Order of two Bloch levels at Γ in a body-centred tetragonal lattice with space group I4/mcm

A particle in the infinite continuum has H = −∇² + V, with

V = −0.6 C₁ − C₂
C₁ = cos 2x + cos 2y
C₂ = sin 2x sin y cos z − sin x sin 2y cos z

The coordinates are the phases bᵢ·r of the conventional cell's reciprocal basis, so ∇² = ∂x² + ∂y² + 0.75∂z², with energies in units of ħ²b₁²/2m. Reciprocal vectors G = (h, j, l) have integer entries with h + j + l even, and |G|² = h² + j² + 0.75l².

At Bloch vector k = (0, 0, 0), sector A is even under (x, y, z) → (−x, y, z + π) and (x, y, −z), and odd under (x, −y, −z + π). Sector B is even under (−y, −x, z + π), and odd under (−x, y, z + π) and (x, y, −z). Bound their lowest levels, E_A and E_B, and Δ = E_B − E_A.

Bounds are rounded outwards (lower ones down, upper ones up). Percentages and bounds on Δ come from the printed numbers.

Term by term V ≥ −(0.6×2 + 1×2) = −3.2, and subdividing the cell proves V ≥ v = −1.49.

Sector A has symmetrized waves of kinetic energy 1.75, 2, 4, …, of which 15 are needed.

function | kinetic energy t | mean square
f₁ = sin x cos z | 1.75 | 1/4
f₂ = cos x sin y | 2 | 1/4
f₃ = sin 2y | 4 | 1/2
f₄ = cos x sin y cos 2z | 5 | 1/8
f₅ = sin 2x cos y cos z | 5.75 | 1/8
f₆ = sin x cos 2y cos z | 5.75 | 1/8
f₇ = sin 2y cos 2z | 7 | 1/4
f₈ = cos 2x sin 2y | 8 | 1/4
f₉ = sin 3x cos z | 9.75 | 1/4
f₁₀ = cos 3x sin y | 10 | 1/4
f₁₁ = cos x sin 3y | 10 | 1/4
f₁₂ = cos 2x sin 2y cos 2z | 11 | 1/8
f₁₃ = cos 3x sin y cos 2z | 13 | 1/8
f₁₄ = sin 3x cos 2y cos z | 13.75 | 1/8
f₁₅ = sin 2x cos 3y cos z | 13.75 | 1/8

C₁f₁ = −(1/2) f₁ + f₆ + (1/2) f₉
C₂f₁ = (1/4) f₂ − (1/4) f₃ + (1/4) f₄ − (1/4) f₇ + (1/4) f₈ − (1/4) f₁₀ + (1/4) f₁₂ − (1/4) f₁₃
Vf₁ = 0.3 f₁ − 0.25 f₂ + 0.25 f₃ − 0.25 f₄ − 0.6 f₆ + 0.25 f₇ − 0.25 f₈ − 0.3 f₉ + 0.25 f₁₀ − 0.25 f₁₂ + 0.25 f₁₃
C₁f₂ = (1/2) f₁₀ + (1/2) f₁₁
C₂f₂ = (1/4) f₁ − (1/4) f₅ − (1/4) f₆ + (1/4) f₉ − (1/4) f₁₄ + (1/4) f₁₅
Vf₂ = −0.25 f₁ + 0.25 f₅ + 0.25 f₆ − 0.25 f₉ − 0.3 f₁₀ − 0.3 f₁₁ + 0.25 f₁₄ − 0.25 f₁₅

So f₁ has energy θ = 1.75 + 0.3 = 2.05, and squared couplings (after normalization) w₂ = 0.25² = 0.0625, w₃ = 0.25²×2 = 0.125, w₄ = 0.25²/2 = 0.03125, w₆ = 0.6²/2 = 0.18, w₇ = 0.25² = 0.0625, w₈ = 0.25² = 0.0625, w₉ = 0.3² = 0.09, w₁₀ = 0.25² = 0.0625, w₁₂ = 0.25²/2 = 0.03125 and w₁₃ = 0.25²/2 = 0.03125. Orthogonal to f₁ and f₂, H ≥ t + v ≥ 4 − 1.49 = 2.51. So E = 1.61 is a lower bound if the Schur complement of H − E on f₁ and f₂ is nonnegative. Each other function lowers that by at most the product of its couplings over t + v − E, which leaves 1/4 × [[a, b], [b, c]], with
a = 0.44 − 0.125/0.9 − 0.03125/1.9 − 0.18/2.65 − 0.0625/3.9 − 0.0625/4.9 − 0.09/6.65 − 0.0625/6.9 − 0.03125/7.9 − 0.03125/9.9 ≥ 0.158
c = 0.39 − 0.0625/2.65 − 0.0625/6.65 − 0.18/6.9 − 0.0625/10.65 ≥ 0.325
|b| = |−0.25 + 0.075/2.65 − 0.075/6.65 + 0.075/6.9| ≤ 0.223
As a > 0 and ac ≥ b², E_A ≥ 1.61. From above, f₁ + u f₂ has energy (2.05 − 0.5 u + 2 u²)/(1 + u²), and u = 1.1 gives E_A ≤ 1.78.

Sector B starts at t = 1.75, 5, 5.75, …, of which ten are needed.

function | t | mean square
g₁ = cos x sin z − cos y sin z | 1.75 | 1/2
g₂ = sin x sin y sin 2z | 5 | 1/8
g₃ = cos 2x cos y sin z − cos x cos 2y sin z | 5.75 | 1/4
g₄ = cos 3x sin z − cos 3y sin z | 9.75 | 1/2
g₅ = sin 2x sin 2y sin 2z | 11 | 1/8
g₆ = sin 3x sin y sin 2z + sin x sin 3y sin 2z | 13 | 1/4
g₇ = cos 3x cos 2y sin z − cos 2x cos 3y sin z | 13.75 | 1/4
g₈ = cos 4x cos y sin z − cos x cos 4y sin z | 17.75 | 1/4
g₉ = sin 3x sin 3y sin 2z | 21 | 1/8
g₁₀ = sin 4x sin 2y sin 2z + sin 2x sin 4y sin 2z | 23 | 1/4

C₁g₁ = (1/2) g₁ − g₃ + (1/2) g₄
C₂g₁ = (1/2) g₂ − (1/2) g₅ + (1/4) g₆
Vg₁ = −0.3 g₁ − 0.5 g₂ + 0.6 g₃ − 0.3 g₄ + 0.5 g₅ − 0.25 g₆
C₁g₃ = −(1/2) g₁ + (1/2) g₃ − (1/2) g₇ + (1/2) g₈
C₂g₃ = (1/4) g₂ − (1/4) g₉ + (1/8) g₁₀
Vg₃ = 0.3 g₁ − 0.25 g₂ − 0.3 g₃ + 0.3 g₇ − 0.3 g₈ + 0.25 g₉ − 0.125 g₁₀

Here θ = 1.75 − 0.3 = 1.45, and w₂ = 0.5²/4 = 0.0625, w₃ = 0.6²/2 = 0.18, w₄ = 0.3² = 0.09, w₅ = 0.5²/4 = 0.0625 and w₆ = 0.25²/2 = 0.03125. Keeping g₁ and g₃, with E = 1.356 below 5 − 1.49:
a = 0.094 − 0.0625/2.154 − 0.09/6.904 − 0.0625/8.154 − 0.03125/10.154 ≥ 0.0412
c = 2.047 − 0.015625/2.154 − 0.045/10.904 − 0.045/14.904 − 0.015625/18.154 − 0.0078125/20.154 ≥ 2.0313
|b| = |0.3 − 0.03125/2.154| ≤ 0.2855
As a > 0 and ac ≥ b², E_B ≥ 1.356. From above, g₁ + u g₃ has energy (1.45 + 0.6 u + 2.725 u²)/(1 + 0.5 u²), and u = −0.15 gives E_B ≤ 1.406.

So far −0.424 ≤ Δ ≤ −0.204, which already puts B lower. Now let P project on a sector's n functions of least kinetic energy, listed above or not. Ritz's upper bound ignores the rest. Schur's lower bound keeps the couplings to them, but lowers V to −1.49 among them. Aronszajn's lowers W = V + 1.49 ≥ 0 to WP(PWP)⁻¹PW, and also bounds the second level, which Temple's inequality needs.

sector | n | Ritz (upper) | Schur | Aronszajn | Temple | (upper − best lower)/splitting | time
A | 1 | 2.05 | 0.46 | 0.50 | no bound | 491% | 5 ms
A | 3 | 1.748 | 1.666 | 1.672 | 0.690 | 24% | 4 ms
A | 7 | 1.722 | 1.680 | 1.682 | 1.057 | 13% | 5 ms
A | 17 | 1.6918 | 1.6886 | 1.6887 | 1.6190 | 0.98% | 6 ms
A | 38 | 1.689073 | 1.689041 | 1.689042 | 1.687517 | 0.0098% | 9 ms
A | 85 | 1.68904389 | 1.68904384 | 1.68904384 | 1.68904095 | 1.6×10⁻⁵% | 22 ms
B | 1 | 1.45 | 1.33 | 1.34 | 1.24 | 35% | 4 ms
B | 3 | 1.393 | 1.369 | 1.369 | 1.345 | 7.6% | 4 ms
B | 7 | 1.3772 | 1.3728 | 1.3729 | 1.3657 | 1.4% | 5 ms
B | 16 | 1.373519 | 1.373464 | 1.373465 | 1.373227 | 0.017% | 5 ms
B | 37 | 1.37346877 | 1.37346873 | 1.37346873 | 1.37346845 | 1.3×10⁻⁵% | 7 ms

Hence −0.31557516 ≤ Δ ≤ −0.31557507, and B is lower. Among all the levels at this k (uncertified), E_A is shared by bands 7 and 8 and E_B is band 4.

First-order perturbation theory gives Δ = −0.6. Second order gives 2.05 − 0.0625/0.25 − 0.125/2.25 − 0.03125/3.25 − 0.18/4 − 0.0625/5.25 − 0.0625/6.25 − 0.09/8 − 0.0625/8.25 − 0.03125/9.25 − 0.03125/11.25 ≈ 1.6429 for A, which is provably too low, by about 15% of |Δ|. For B it gives 1.45 − 0.0625/3.25 − 0.18/4 − 0.09/8 − 0.0625/9.25 − 0.03125/11.25 ≈ 1.3650, which is provably too low, by about 2.7% of |Δ|.

Against E_A ≈ 1.68904, at n = 7 the Ritz value, 1.72158, is 0.03254 too high and the Schur bound, 1.68093, is 0.00811 too low. The omitted part of the state has mean kinetic energy 10 and mean potential 0.2 (uncertified), where the bound assumes −1.49. Giving every omitted function the least of their kinetic energies, 7.75, makes the Schur bound 1.65981, which multiplies its error by 3.6. Using the floor −3.2 instead makes the Schur bound 1.66698, which multiplies its error by 2.7.